Bottom of the lowest band, from local energies, in a rectangular lattice with plane group pg

A particle in the infinite continuum has H = −∇² + V, where

V = 0.6 C₁ − 0.8 C₂ + 0.5 C₃
C₁ = cos x
C₂ = sin x sin y
C₃ = sin 2y

The coordinates are the phases bᵢ·r of the cell's reciprocal basis, so ∇² = ∂x² + 0.5∂y², with energies in units of ħ²b₁²/2m. Reciprocal vectors G = (h, j) have integer entries, and |G|² = h² + 0.5j². Bound the least energy E₀, which is measured from V's mean.

Bounds are rounded outwards (lower ones down, upper ones up). Percentages come from the printed numbers.

Term by term V ≥ −(0.6×1 + 0.8×1 + 0.5×1) = −1.9, and subdividing the cell proves V ≥ v = −1.36. To improve on E₀ ≥ −1.36, write H = (∇ + ∇S)†·(∇ + ∇S) + ε, with S real and periodic. Here ε = V + ∇²S − |∇S|² is the local energy of exp(−S). The first term is nonnegative and annihilates exp(−S), so min ε ≤ E₀ ≤ max ε (Barta).

Build S from C₁, C₂ and C₃. Each symmetrized wave C below has −∇²C = tC, so its coefficient in ∇Cᵢ·∇Cⱼ is that in CᵢCⱼ times (tᵢ + tⱼ − t)/2.

wave | t | size at most
C₁ | 1 | 1
C₂ | 1.5 | 1
C₃ | 2 | 1
C₄ = sin x cos y | 1.5 | 1
C₅ = cos 2y | 2 | 1
C₆ = cos x sin 2y | 3 | 1
C₇ = cos 2x | 4 | 1
C₈ = sin 2x sin y | 4.5 | 1
C₉ = sin x cos 3y | 5.5 | 1
C₁₀ = cos 2x cos 2y | 6 | 1
C₁₁ = cos 4y | 8 | 1

C₁² = 1/2 + (1/2) C₇, so |∇C₁|² = 1/2 − (1/2) C₇
C₁C₂ = (1/2) C₈, so ∇C₁·∇C₂ = −(1/2) C₈
C₁C₃ = C₆, so ∇C₁·∇C₃ = 0
C₂² = 1/4 − (1/4) C₅ − (1/4) C₇ + (1/4) C₁₀, so |∇C₂|² = 3/8 − (1/8) C₅ + (1/8) C₇ − (3/8) C₁₀
C₂C₃ = (1/2) C₄ − (1/2) C₉, so ∇C₂·∇C₃ = (1/2) C₄ + (1/2) C₉
C₃² = 1/2 − (1/2) C₁₁, so |∇C₃|² = 1 + C₁₁

For S = s₁C₁ + s₂C₂ + s₃C₃, ε has mean −0.5 s₁² − 0.375 s₂² − s₃², and its terms include C₁ times 0.6 − s₁, C₂ times −0.8 − 1.5 s₂ and C₃ times 0.5 − 2 s₃.

The coefficients 0.6, −8/15 and 0.25 would make ∇²S cancel V. Tuned for a term-by-term estimate, S = 0.25 C₁ − 0.5 C₂ + 0.25 C₃ gives
ε = −0.1875 + 0.35 C₁ − 0.05 C₂ + 0.125 C₄ + 0.03125 C₅ − 0.125 C₈ + 0.125 C₉ + 0.09375 C₁₀ − 0.0625 C₁₁.
The waves add up to at most 0.9625 in size, so E₀ ≥ −1.150.

Tuned for the true minimum, S = 0.33 C₁ − 0.33 C₂ + 0.21 C₃ gives
ε = −0.1393875 + 0.27 C₁ − 0.305 C₂ + 0.08 C₃ + 0.0693 C₄ + 0.0136125 C₅ + 0.0408375 C₇ − 0.1089 C₈ + 0.0693 C₉ + 0.0408375 C₁₀ − 0.0441 C₁₁.
At (π/2, π/2), ε ≈ −0.502, and subdivision proves −0.508 ≤ ε ≤ 0.45 everywhere.

Since min ε is concave in S, it can be maximized numerically, and then proved by subdivision. The listed waves join S in order of their terms' sizes in the last ε above. The shortfall is measured from the upper end of −0.3079 ≤ E₀ ≤ −0.3078, which Ritz's method and a Schur complement give in 451 fully symmetric functions (the ground state is positive, so it has that symmetry).

waves in S | rounded coefficients of C₁, C₂, C₃ | E₀ ≥ | relative shortfall | time
C₁, C₂ and C₃ | 0.33, −0.33, 0.21 | −0.508 | 65% | 29 ms
+ C₄, C₈ | 0.43, −0.41, 0.19 | −0.444 | 44% | 45 ms
+ C₇, C₉, C₁₁ | 0.46, −0.44, 0.23 | −0.376 | 22% | 45 ms
+ C₅, C₆, C₁₀ | 0.46, −0.46, 0.23 | −0.357 | 16% | 71 ms
+ 11 more from the previous row's ε | 0.49, −0.49, 0.24 | −0.331 | 7.5% | 0.2 s
+ 22 more from the previous row's ε | 0.50, −0.49, 0.24 | −0.321 | 4.3% | 0.5 s

Second-order perturbation theory gives −0.6²×(1/2)/1 − 0.8²×(1/4)/1.5 − 0.5²×(1/2)/2 ≈ −0.3492, which is provably too low, by about 13% of |E₀|.

Scale V by λ, and compare the first row's bound and relative shortfall with those of the Schur complement on the 6 functions of least t, which lowers λV among the rest to a floor proved afresh for each λ. Barta's bounds use the unrounded coefficients.

λ | E₀ at most | floor of λV | rounded coefficients in S | Barta | Schur
0.25 | −0.021605 | −0.34 | 0.13, −0.12, 0.062 | −0.0503 (133%) | −0.021618 (0.060%)
1 | −0.3078 | −1.36 | 0.33, −0.33, 0.21 | −0.508 (65%) | −0.3174 (3.1%)
4 | −2.82 | −5.44 | 0.70, −0.79, 0.52 | −3.35 (19%) | −4.05 (44%)
16 | −16.24 | −21.8 | 1.4, −1.8, 1.1 | −17.13 (5.5%) | −24.1 (48%)

Barta's bound is the higher only at λ = 4 and 16.